Temple's bound for Li₄He₂H₃¹⁸⁺ as a piece of the square lattice

Nuclei 1–9, of charges 2, 3, 1, 3, 1, 3, 1, 3, 2, are fixed in the xy plane at (0,0), (0,1), (1,1), (1,2), (2,1), (3,0), (3,1), (4,1) and (4,2), in units of 0.6. An electron in ℝ³, at distances r₁, …, r₉ from them, has H = −½Δ − 2/r₁ − 3/r₂ − 1/r₃ − 3/r₄ − 1/r₅ − 3/r₆ − 1/r₇ − 3/r₈ − 2/r₉ in atomic units. We enclose its ground energy E from a trial function's mean ⟨H⟩ and variance σ².

Bounds are rounded outwards (lower ones down, upper ones up), and gaps come from the printed numbers. Each basis's ⟨H⟩ and Eckart's numerator are rounded up, and ρ and Eckart's denominator down.

The point group C₂h makes the sites within {1,9}, {2,8}, {3,7} and {4,6} equivalent. The distances, which the sums use unrounded, are
site | to 1,9 | to 2,8 | to 3,7 | to 4,6 | to 5 | others' charge/distance, summed | ⟨H⟩ in its 1s orbital
1 | 2.68 | 0.6, 2.47 | 0.849, 1.90 | 1.34, 1.8 | 1.34 | 13.3 | −14.1
2 | 0.6, 2.47 | 2.4 | 0.6, 1.8 | 0.849, 1.90 | 1.2 | 13.6 | −17.6
3 | 0.849, 1.90 | 0.6, 1.8 | 1.2 | 0.6, 1.34 | 0.6 | 19.8 | −13.2
4 | 1.34, 1.8 | 0.849, 1.90 | 0.6, 1.34 | 1.70 | 0.849 | 13.1 | −17.3
5 | 1.34 (×2) | 1.2 (×2) | 0.6 (×2) | 0.849 (×2) | – | 18.4 | −13.4

The ground state has no node, so the group leaves it unchanged, and all trial functions below are invariant too. If ρ is at most the next level of that symmetry, then ⟨(H−E)(H−ρ)⟩ ≥ 0, so E ≥ ⟨H⟩ − σ²/(ρ − ⟨H⟩) once ⟨H⟩ < ρ. Birman–Schwinger with N Sturmian shells on each of the 9 sites and a bounded tail certifies these floors under the first three such levels:
N | lowest | second | third | time
2 | −35.1 | −34.8 | −29.6 | 20 ms
4 | −22.7 | −20.8 | −17.2 | 30 ms
6 | −20.3 | −17.8 | −15.3 | 60 ms
8 | −19.7 | −17.0 | −14.8 | 0.3 s
11 | −19.55 | −16.64 | −14.57 | 2.2 s
So take ρ = −16.7.

As a first trial function u, add up
−e^(−rᵢ²) + 2e^(−8rᵢ²) for i = 1,9;
10e^(−8rᵢ²) for i = 2,8;
7e^(−rᵢ²) + 7e^(−8rᵢ²) for i = 3,7;
−e^(−rᵢ²) + 9e^(−8rᵢ²) for i = 4,6;
−5e^(−r₅²) + 5e^(−8r₅²).
With T = −½Δ and V = T − H, normalized u has ⟨T⟩ = 3.93, ⟨V⟩ = 22.99, ‖Tu‖² = 51.4, 2⟨Tu,Vu⟩ = 243.2 and ⟨V²⟩ = 582.7. So ⟨H⟩ is in [−19.07, −19.06] and σ² = ‖Hu‖² − ⟨H⟩² ≈ 51.4 − 243.2 + 582.7 − 363.3, from unrounded integrals, is at most 27.6, which gives E ≥ −19.07 − 27.6/2.36 ≥ −30.8.

Now give each site Gaussians with exponents 0.2×2.5ʲ, j = 0–31 for s, 1–10 for p, 1–6 for d and 2–4 for f, and keep their combinations of that symmetry; the interval integrals take 29 s. Temple uses the Ritz vector, and Lehmann's bound is Temple's maximized over the basis, which grows in j or in angular momentum, whichever gives the smaller σ². The split is the percentage of σ² within 0.04 of a site, from 0.04 to 0.4, and beyond 0.4 (uncertified).
basis | size | ⟨H⟩ | σ² ≤ | split | Temple | Lehmann | its gap/(−E)
s, j≤3 | 20 | −19.03 | 20.1 | 35/54/11 | −27.7 | −25.1 | 31%
s, j≤6 | 35 | −19.40 | 14.2 | 78/19/3 | −24.7 | −22.7 | 17%
s, j≤10 | 55 | −19.41 | 3.95 | 63/27/10 | −20.9 | −20.7 | 6.6%
s, j≤15 | 80 | −19.414 | 1.73 | 17/60/23 | −20.06 | −19.98 | 2.9%
sp, j≤15 | 160 | −19.474 | 0.373 | 75/17/8 | −19.61 | −19.60 | 0.65%
sp, j≤20 | 185 | −19.4740 | 0.128 | 28/50/22 | −19.521 | −19.512 | 0.20%
spd, j≤20 | 275 | −19.4757 | 0.0328 | 84/10/6 | −19.488 | −19.487 | 0.058%
spd, j≤25 | 300 | −19.47578 | 0.00854 | 40/39/21 | −19.4789 | −19.4783 | 0.013%
spdf, j≤25 | 348 | −19.47583 | 0.00380 | 76/17/7 | −19.4772 | −19.4772 | 0.0070%
spdf, j≤31 | 378 | −19.475836 | 0.00120 | 22/54/24 | −19.47627 | −19.47622 | 0.0020%
In the last row Temple's bound is 0.00120/2.78 ≈ 0.00043 under ⟨H⟩, and beats the Sturmian floor −19.55.

Raising the top exponent from 1.8×10⁷ to 1.8×10⁹ divides σ² by 3.8 and lifts Temple's bound by 0.0091, while the unrounded ⟨H⟩ moves by less than 10⁻⁹. A missing cusp costs variance in proportion to (charge × ψ)² at the site. The best ψ has |ψ| = 0.38 at {1,9}, |ψ| = 1.3 at {2,8}, |ψ| = 0.91 at {3,7}, |ψ| = 1.3 at {4,6} and |ψ| = 0.67 at {5}, which, counting every site, predicts shares of 2%, 47%, 3%, 47% and 1%; within 0.04 of the sites, the row spd, j≤20 has 2%, 49%, 3%, 45% and 1%. In the row s, j≤6, Lehmann's vector cuts Temple's error, measured from −19.475836, 1.6-fold although only 85% of it is the wanted state; 6% is the last row's second Ritz state, at −16.5.

Leaving out some of the 378 functions moves the two unrounded bounds as follows:
left out | ⟨H⟩ rises by | Lehmann falls by
j>10 | 5.1×10⁻⁵ | 0.75
exponents up to 0.5 | 5.0×10⁻⁶ | 4.4×10⁻⁵
p | 0.0018 | 0.056
d | 0.00074 | 0.015
f | 5.0×10⁻⁵ | 0.0011
those on {1,9} | 0.0057 | 0.039
those on {2,8} | 0.094 | 0.13
those on {3,7} | 0.011 | 0.36
those on {4,6} | 0.10 | 0.25
those on {5} | 0.0020 | 0.052

The second level's floor from N = 4, −20.8, is under E itself and can't serve as ρ. With ρ = −17.8 from N = 6, Temple's last gap would be 0.00072 in place of 0.00043. Ignoring symmetry, ρ couldn't exceed the first excited level, about −19.021 (uncertified), which would widen the gap at least 6.1-fold. Lehmann's method with two levels under ρ = −14.6 gives E ≥ −19.47606. Its floor for the second level of this symmetry, with the second Ritz value, puts that level in [−16.50441, −16.50372], which is [2.97142, 2.97234] above E. By Eckart's inequality, at most (⟨H⟩ − E)/(ρ − E) ≤ 0.00023/2.77 ≤ 8.4×10⁻⁵ of the last Ritz vector's squared norm lies outside the true state. Altogether −19.47606 ≤ E ≤ −19.475836.